Bounds on ground-state correlations in the spinless model with two repulsions on the zigzag ladder at n = 3/8

Spinless fermions move on an infinite one-dimensional lattice. The bonds are of three types:
  α (first neighbours): j–(j+1), with t = 1, V = 4
  β (second neighbours): j–(j+2), with t = 0.8, V = 3.2
  γ (farther pairs): j–(j+3), with t = 0, V = 2
Each site has six bonds.

  H = Σ_bonds [−t T_ij + V n_i n_j],

with T_ij = c†_i c_j + h.c. and n_i = c†_i c_i. There are n = 3/8 fermions per site, and e is the ground-state energy per site. What can be proved about ⟨n_0 n_2⟩ and ⟨T_02⟩ and about other local means, in any ground state averaged over the translations and point symmetries of H?

Bounds and proved ranges are rounded outwards (lower ends down, upper ends up), and a tiny safety margin can shift even round values. Percentages and ratios come from the printed numbers.

The state's expectation values (moments) have the given density, and obey four more kinds of constraint. Minimizing and maximizing a mean over all symmetric moments that do so is a semidefinite program, whose dual certifies the range.

Positivity: ⟨O†O⟩ ≥ 0 for every O on one bond, and for all linear combinations of the following. Operators are taken from windows: those of radius 0 to 5, counted in bonds, around the sites 0 3 hold 2, 10, 16, 22, 28 and 34 sites. The largest supplies c_i. That of radius 1 supplies n_i; c†_i c_j; c_i c_j; ñ_i c_j; ñ_i c_l. Here a pair i, j is a bond; l is two bonds from i; ñ_i = n_i − ½. Adjoints are included. Positivity is also imposed for all O on the sites 0 1 2 3 4 5. These involve 698 moments and give e ≥ 0.0907.

Energy: a ground state lies below every trial state. Uncorrelated sites, filled at random, have energy 1.29375. A Hartree–Fock state with about equal densities on all sites gives e ≤ 0.1358. Matrix-product states of bond dimension 16, 40 and 100 give e ≤ 0.1105, 0.1100 and 0.1099. So the moments' energy is held below 0.1099.

Stationarity: ⟨[H, O]⟩ = 0 for every number-conserving O. A search among O of low degree gave 15 independent equations with no new moments, raising the bound to 0.0916.

Stability: the state is a ground state of H − μN for some chemical potential μ, so ⟨O†[H − μN, O]⟩ ≥ 0. This is imposed for linear combinations of one-site operators from the window of radius 1. Since μ is unknown, they have to conserve N. For Hermitian O it is the sum rule ⟨[O, [H, O]]⟩ ≥ 0:
  O = n_0 gives 2⟨T_01⟩ + 1.6⟨T_02⟩ ≥ 0.

The table has the proved ranges as constraints are added, and then as some are weakened again.
constraints | ⟨n_0 n_2⟩ | ⟨T_02⟩ | seconds
single bonds and energy | 0.0000 to 0.3042 | −0.751 to 0.751 | <0.1
positivity and energy | 0.0792 to 0.1517 | 0.191 to 0.317 | 6
+ stationarity | 0.0895 to 0.1334 | 0.199 to 0.314 | 6
+ stability | 0.0895 to 0.1334 | 0.199 to 0.314 | 6
all four, with the mean-field ceiling 0.1358 | 0.0692 to 0.1443 | 0.174 to 0.379 | 6
no energy ceiling | 0.0000 to 0.3751 | −0.144 to 0.581 | 5
no energy ceiling and no stability | 0.0000 to 0.3751 | −0.563 to 0.581 | 4
For ⟨n_0 n_2⟩, stationarity narrows the range by 39%. With no ceiling it is 8.5 times as wide. For ⟨T_02⟩, stationarity narrows the range by 8.7%. With no ceiling it is 6.3 times as wide, and there stability cuts 37% of the range.

With all constraints, the proved ranges are these, beside uncertified values.
mean | bonds apart | proved range | best trial state | mean field
⟨T_02⟩ | 1 | 0.199 to 0.314 | 0.216 | 0.225
⟨T_01⟩ | 1 | 0.474 to 0.585 | 0.576 | 0.588
⟨T_03⟩ | 1 | −0.100 to −0.019 | −0.074 | −0.081
⟨T_06⟩ | 2 | −0.020 to 0.108 | 0.062 | 0.075
⟨T_05⟩ | 2 | −0.144 to −0.007 | −0.042 | −0.049
⟨T_04⟩ | 2 | −0.179 to −0.071 | −0.141 | −0.159
⟨T_07⟩ | 3 | −0.016 to 0.141 | 0.069 | 0.084
⟨T_09⟩ | 3 | −0.127 to 0.072 | −0.051 | −0.065
⟨n_0 n_2⟩ | 1 | 0.0895 to 0.1334 | 0.1226 | 0.1280
⟨n_0 n_3⟩ | 1 | 0.108 to 0.147 | 0.132 | 0.139
⟨n_0 n_1⟩ | 1 | 0.044 to 0.075 | 0.051 | 0.054
⟨n_0 n_5⟩ | 2 | 0.105 to 0.186 | 0.141 | 0.140
⟨n_0 n_4⟩ | 2 | 0.126 to 0.179 | 0.147 | 0.134
⟨n_0 n_6⟩ | 2 | 0.088 to 0.183 | 0.139 | 0.139
⟨n_0 n_9⟩ | 3 | 0.004 to 0.260 | 0.139 | 0.140
⟨n_0 n_7⟩ | 3 | 0.057 to 0.209 | 0.137 | 0.139

The ranges prove, for instance, ⟨T_01⟩ > ⟨T_02⟩, ⟨n_0 n_2⟩ > ⟨n_0 n_1⟩ and ⟨n_0 n_3⟩ > ⟨n_0 n_1⟩. They exclude the mean-field value of ⟨T_01⟩. The energy itself is known to 1.5% of the 1.1839 gained over the uncorrelated sites: 0.0916 ≤ e ≤ 0.1099.